A Landau-level droplet of seven spin-polarized fermions at L = 54 with Gaussian repulsion: bounds from smaller clusters

Seven spin-polarized fermions in the plane are restricted to one Landau level, with orbitals of angular momentum 0, 1, 2, … and total angular momentum L = 54, which leaves 2,738 states. A pair of relative angular momentum m (odd) has the energy V_m = (9/10)^m, as for a Gaussian potential in the lowest level. Bound the least interaction energy E.

Bounds are rounded outwards (lower ones down, upper ones up), the certificate's constant down, and the first term of each S(x) up. Gaps come from the printed numbers.

The energy is Σ V_m n_m, where n_m ≥ 0 is the mean number of pairs with that m, so conditions on the n_m bound it from below. The m of the 21 pairs sum to 7/2 times the part of L that isn't in the centre of mass, so Σ m n_m ≤ 7·54/2 = 189, a mean m ≤ 9. The optimum, on the convex hull of V_m, is n₉ = 21, with V₉ ≈ 0.3874, so E ≥ 21·0.3874 → 8.13.

The guiding-centre structure factor at wave number √x is a mean square. Averaged over directions, that says S(x) = 3.5 exp(x/2) + Σ n_m L_m(x) ≥ 0, with Laguerre's L_m. With the first term rounded up, that optimum has S(0.4) ≈ 4.28 + 21·(−0.4919) ≈ −6.0. Imposing it at 19 points up to x = 5 gives 9.25, at n₁ ≈ 4.27, n₇ ≈ 4.11, n₁₁ ≈ 4.02 and n₁₃ ≈ 8.59 (rounded afterwards). The rounded certificate is V_m ≥ 0.7614 − 0.0302 m + 0.245 L_m(0.3) + 0.00286 L_m(2) for m = 1, 3, …, 53, so E ≥ 21·0.7614 − 0.0302·189 − 0.245·4.07 − 0.00286·9.52 ≥ 9.25.

Clusters give another bound. Let e_k(M) be the least energy of k particles with angular momentum M. Any k of the seven have the same energy per pair as the whole, and a mean internal M ≤ 54(k − 1)/6, so the lower convex hull of e_k over all M ≤ 54 bounds that energy. Only M near the mean are listed, but the hull also takes in the others, bounded by diagonalization or by the hull for k − 1.
k = 3, mean M ≤ 18: for M = 13 to 23, e₃ ≥ 1.6209, 1.5152, 1.3897, 1.3897, 1.3093, 1.1914, 1.1914, 1.1313, 1.0214, 1.0214, 0.9774. The hull rests on M = 18, so E ≥ (21/3)·1.1914 ≥ 8.33.
k = 4, mean M ≤ 27: for M = 22 to 32, e₄ ≥ 2.9384, 2.9278, 2.8208, 2.7197, 2.5977, 2.5977, 2.5064, 2.4156, 2.3004, 2.3004, 2.2299. The hull rests on M = 26 and 30, so E ≥ (21/6)·[(3/4)·2.5977 + (1/4)·2.3004] ≥ 8.83.

From above, the best single configuration, in the orbitals 3, 6, 7, 8, 9, 10, 11, has n₁, n₃, …, n₁₅ ≈ 3.52, 2.20, 2.13, 1.85, 2.34, 2.29, 2.05, 1.85 and, from all its unrounded n_m, E ≤ 9.86. Diagonalization gives 2.63, 2.33, 2.18, 2.34, 2.88, 2.44, 1.95, 1.48 and E ≤ 9.55.
bound | largest matrix | E ≥ | gap/9.55 | time
pairs | 1 | 8.13 | 15% | –
pairs and S(x) | 1 | 9.25 | 3.1% | 20 ms
k = 3 | 44 | 8.33 | 13% | 10 ms
k = 4 | 511 | 8.83 | 7.5% | 0.2 s

For L = 51 to 56, the best of these methods, rerun at each L, put E in [9.63, 9.96], [9.49, 9.81], [9.36, 9.67], [9.25, 9.55], [9.15, 9.45], [9.04, 9.28].